Both sides of a second-order energy for a well between two plateaus

(a) A particle on the line has H = −d²/dx² + V with V = 20 tanh²x (ħ²/2m = 1). E₀ is its lowest energy. Put t = tanh x ∈ (−1, 1), so that t′ = 1 − t² and V = 20t², which tends to 20 on the left and 20 on the right. Adding εO to V, with O = t − t² and small ε > 0, changes E₀ by ε⟨O⟩ − ε²χ to second order. Enclose χ.
(b) A particle on the line has H = −d²/dx² + V with V = 20 tanh²x + 4 tanh x (ħ²/2m = 1). Put t = tanh x ∈ (−1, 1), so that t′ = 1 − t² and V = 20t² + 4t, which tends to 16 on the left and 24 on the right. The rest is as in (a).
(c) A particle on the line has H = −d²/dx² + V with V = 20 tanh²x + 8 tanh x (ħ²/2m = 1). Put t = tanh x ∈ (−1, 1), so that t′ = 1 − t² and V = 20t² + 8t, which tends to 12 on the left and 28 on the right. The rest is as in (a).

Bounds are rounded outwards (lower ones down, upper ones up). Percentages come from the rounded numbers as printed.

(a) This is the Rosen–Morse problem, with the state φ = sech⁴x and a gap Δ = 7 above it. Averaging over the normalized φ², (n + 8)⟨tⁿ⁺¹⟩ = n⟨tⁿ⁻¹⟩, so ⟨t⟩ = 0, ⟨t²⟩ = 1/9, ⟨t³⟩ = 0 and ⟨t⁴⟩ = 1/33. Then Q = O − ⟨O⟩ = −t² + t + 1/9 has the variance ⟨t⁴ − 2t³ + 7t²/9 + 2t/9 + 1/81⟩ = 1/33 + 7/81 + 1/81 = 115/891, and χ = (Qφ, (H − E₀)⁻¹Qφ) ≤ ⟨Q²⟩/Δ = 115/6237 < 0.01844.

For any g let J = 2⟨gQ⟩ − ⟨g′²⟩, with g′ = dg/dx, and Rφ = Qφ − (H − E₀)gφ. Then ⟨R⟩ = 0 and χ − J = (Rφ, (H − E₀)⁻¹Rφ), so J ≤ χ ≤ J + ⟨R²⟩/Δ.

Take g = t/6, so that R = 5t³/3 − t² − 2t/3 + 1/9. With ⟨t⁵⟩ = 0 and ⟨t⁶⟩ = 5/429 as well,
  ⟨gQ⟩ = ⟨−t³/6 + t²/6 + t/54⟩ = 1/54
  ⟨g′²⟩ = ⟨t⁴/36 − t²/18 + 1/36⟩ = 1/1188 − 1/162 + 1/36 = 20/891
  ⟨R²⟩ = ⟨25t⁶/9 − 10t⁵/3 − 11t⁴/9 + 46t³/27 + 2t²/9 − 4t/27 + 1/81⟩ = 125/3861 − 1/27 + 2/81 + 1/81 = 125/3861
so χ ≥ 1/27 − 20/891 = 13/891 > 0.01459 and χ ≤ 13/891 + 125/27027 = 1558/81081 < 0.01922.

Take g = t/8 − t²/16, so that R = −11t⁴/8 + 5t³/4 + t²/2 − t/4 − 1/72. With ⟨t⁷⟩ = 0 and ⟨t⁸⟩ = 7/1287 as well,
  ⟨gQ⟩ = ⟨t⁴/16 − 3t³/16 + 17t²/144 + t/72⟩ = 1/528 + 17/1296 = 107/7128
  ⟨g′²⟩ = ⟨t⁶/64 − t⁵/32 − t⁴/64 + t³/16 − t²/64 − t/32 + 1/64⟩ = 5/27456 − 1/2112 − 1/576 + 1/64 = 35/2574
  ⟨R²⟩ = ⟨121t⁸/64 − 55t⁷/16 + 3t⁶/16 + 31t⁵/16 − 97t⁴/288 − 41t³/144 + 7t²/144 + t/144 + 1/5184⟩ = 77/7488 + 5/2288 − 97/9504 + 7/1296 + 1/5184 = 7/891
so χ ≥ 107/3564 − 35/2574 = 761/46332 > 0.01642 and χ ≤ 761/46332 + 1/891 = 271/15444 < 0.01755.

So 0.01642 ≤ χ ≤ 0.01755, a gap of 6.6% of χ itself. Numerically (uncertified) χ ≈ 0.016997. On the same scale the lower bounds 0.01459 and 0.01642 miss it by 14% and 3.4%, and the upper bounds 0.01844, 0.01922 and 0.01755 by 8.5%, 13% and 3.3%.

(b) This is the Rosen–Morse problem, with the state φ = e^(−x/2) sech⁴x and a gap Δ = 245/36 above it. Averaging over the normalized φ², (n + 8)⟨tⁿ⁺¹⟩ = n⟨tⁿ⁻¹⟩ − ⟨tⁿ⟩, so ⟨t⟩ = −1/8, ⟨t²⟩ = 1/8, ⟨t³⟩ = −3/80 and ⟨t⁴⟩ = 3/80. Then Q = O − ⟨O⟩ = −t² + t + 1/4 has the variance ⟨t⁴ − 2t³ + t²/2 + t/2 + 1/16⟩ = 3/80 + 3/40 + 1/16 − 1/16 + 1/16 = 7/40, and χ = (Qφ, (H − E₀)⁻¹Qφ) ≤ ⟨Q²⟩/Δ = 9/350 < 0.02572.

Take g = t/6, so that R = 5t³/3 − 5t²/6 − 2t/3 + 1/12. With ⟨t⁵⟩ = −1/64 and ⟨t⁶⟩ = 1/64 as well,
  ⟨gQ⟩ = ⟨−t³/6 + t²/6 + t/24⟩ = 1/160 + 1/48 − 1/192 = 7/320
  ⟨g′²⟩ = ⟨t⁴/36 − t²/18 + 1/36⟩ = 1/960 − 1/144 + 1/36 = 7/320
  ⟨R²⟩ = ⟨25t⁶/9 − 25t⁵/9 − 55t⁴/36 + 25t³/18 + 11t²/36 − t/9 + 1/144⟩ = 25/576 + 25/576 − 11/192 − 5/96 + 11/288 + 1/72 + 1/144 = 7/192
so χ ≥ 7/160 − 7/320 = 7/320 > 0.02187 and χ ≤ 7/320 + 3/560 = 61/2240 < 0.02724.

Take g = t/6 − t²/12, so that R = −11t⁴/6 + 3t³/2 + 7t²/6 − t/2 − 1/12. With ⟨t⁷⟩ = −1/128 and ⟨t⁸⟩ = 1/128 as well,
  ⟨gQ⟩ = ⟨t⁴/12 − t³/4 + 7t²/48 + t/24⟩ = 1/320 + 3/320 + 7/384 − 1/192 = 49/1920
  ⟨g′²⟩ = ⟨t⁶/36 − t⁵/18 − t⁴/36 + t³/9 − t²/36 − t/18 + 1/36⟩ = 1/2304 + 1/1152 − 1/960 − 1/240 − 1/288 + 1/144 + 1/36 = 7/256
  ⟨R²⟩ = ⟨121t⁸/36 − 11t⁷/2 − 73t⁶/36 + 16t⁵/3 + t⁴/6 − 17t³/12 + t²/18 + t/12 + 1/144⟩ = 121/4608 + 11/256 − 73/2304 − 1/12 + 1/160 + 17/320 + 1/144 − 1/96 + 1/144 = 131/7680
so χ ≥ 49/960 − 7/256 = 91/3840 > 0.02369 and χ ≤ 91/3840 + 393/156800 < 0.02621.

So 0.02369 ≤ χ ≤ 0.02572, a gap of 8.2% of χ itself. Numerically (uncertified) χ ≈ 0.024691. On the same scale the lower bounds 0.02187 and 0.02369 miss it by 11% and 4.1%, and the upper bounds 0.02572, 0.02724 and 0.02621 by 4.2%, 10% and 6.2%.

(c) This is the Rosen–Morse problem, with the state φ = e^(−x) sech⁴x and a gap Δ = 56/9 above it. Averaging over the normalized φ², (n + 8)⟨tⁿ⁺¹⟩ = n⟨tⁿ⁻¹⟩ − 2⟨tⁿ⟩, so ⟨t⟩ = −1/4, ⟨t²⟩ = 1/6, ⟨t³⟩ = −1/12 and ⟨t⁴⟩ = 2/33. Then Q = O − ⟨O⟩ = −t² + t + 5/12 has the variance ⟨t⁴ − 2t³ + t²/6 + 5t/6 + 25/144⟩ = 2/33 + 1/6 + 1/36 − 5/24 + 25/144 = 349/1584, and χ = (Qφ, (H − E₀)⁻¹Qφ) ≤ ⟨Q²⟩/Δ = 349/9856 < 0.0355.

Take g = t/6, so that R = 5t³/3 − 2t²/3 − 2t/3 + 1/12. With ⟨t⁵⟩ = −5/132 and ⟨t⁶⟩ = 25/858 as well,
  ⟨gQ⟩ = ⟨−t³/6 + t²/6 + 5t/72⟩ = 1/72 + 1/36 − 5/288 = 7/288
  ⟨g′²⟩ = ⟨t⁴/36 − t²/18 + 1/36⟩ = 1/594 − 1/108 + 1/36 = 2/99
  ⟨R²⟩ = ⟨25t⁶/9 − 20t⁵/9 − 16t⁴/9 + 7t³/6 + t²/3 − t/9 + 1/144⟩ = 625/7722 + 25/297 − 32/297 − 7/72 + 1/18 + 1/36 + 1/144 = 3115/61776
so χ ≥ 7/144 − 2/99 = 5/176 > 0.0284 and χ ≤ 5/176 + 445/54912 = 2005/54912 < 0.0366.

Take g = t/6 − t²/6, so that R = −11t⁴/3 + t³ + 10t²/3 − 1/4. With ⟨t⁷⟩ = −35/1716 and ⟨t⁸⟩ = 7/429 as well,
  ⟨gQ⟩ = ⟨t⁴/6 − t³/3 + 7t²/72 + 5t/72⟩ = 1/99 + 1/36 + 7/432 − 5/288 = 349/9504
  ⟨g′²⟩ = ⟨t⁶/9 − t⁵/9 − 7t⁴/36 + 2t³/9 + t²/18 − t/9 + 1/36⟩ = 25/7722 + 5/1188 − 7/594 − 1/54 + 1/108 + 1/36 + 1/36 = 6/143
  ⟨R²⟩ = ⟨121t⁸/9 − 22t⁷/3 − 211t⁶/9 + 20t⁵/3 + 233t⁴/18 − t³/2 − 5t²/3 + 1/16⟩ = 77/351 + 35/234 − 5275/7722 − 25/99 + 233/297 + 1/24 − 5/18 + 1/16 = 2731/61776
so χ ≥ 349/4752 − 6/143 = 1945/61776 > 0.0314 and χ ≤ 1945/61776 + 2731/384384 < 0.0386.

So 0.0314 ≤ χ ≤ 0.0355, a gap of 12% of χ itself. Numerically (uncertified) χ ≈ 0.03389. On the same scale the lower bounds 0.0284 and 0.0314 miss it by 16% and 7.3%, and the upper bounds 0.0355, 0.0366 and 0.0386 by 4.8%, 8.0% and 14%.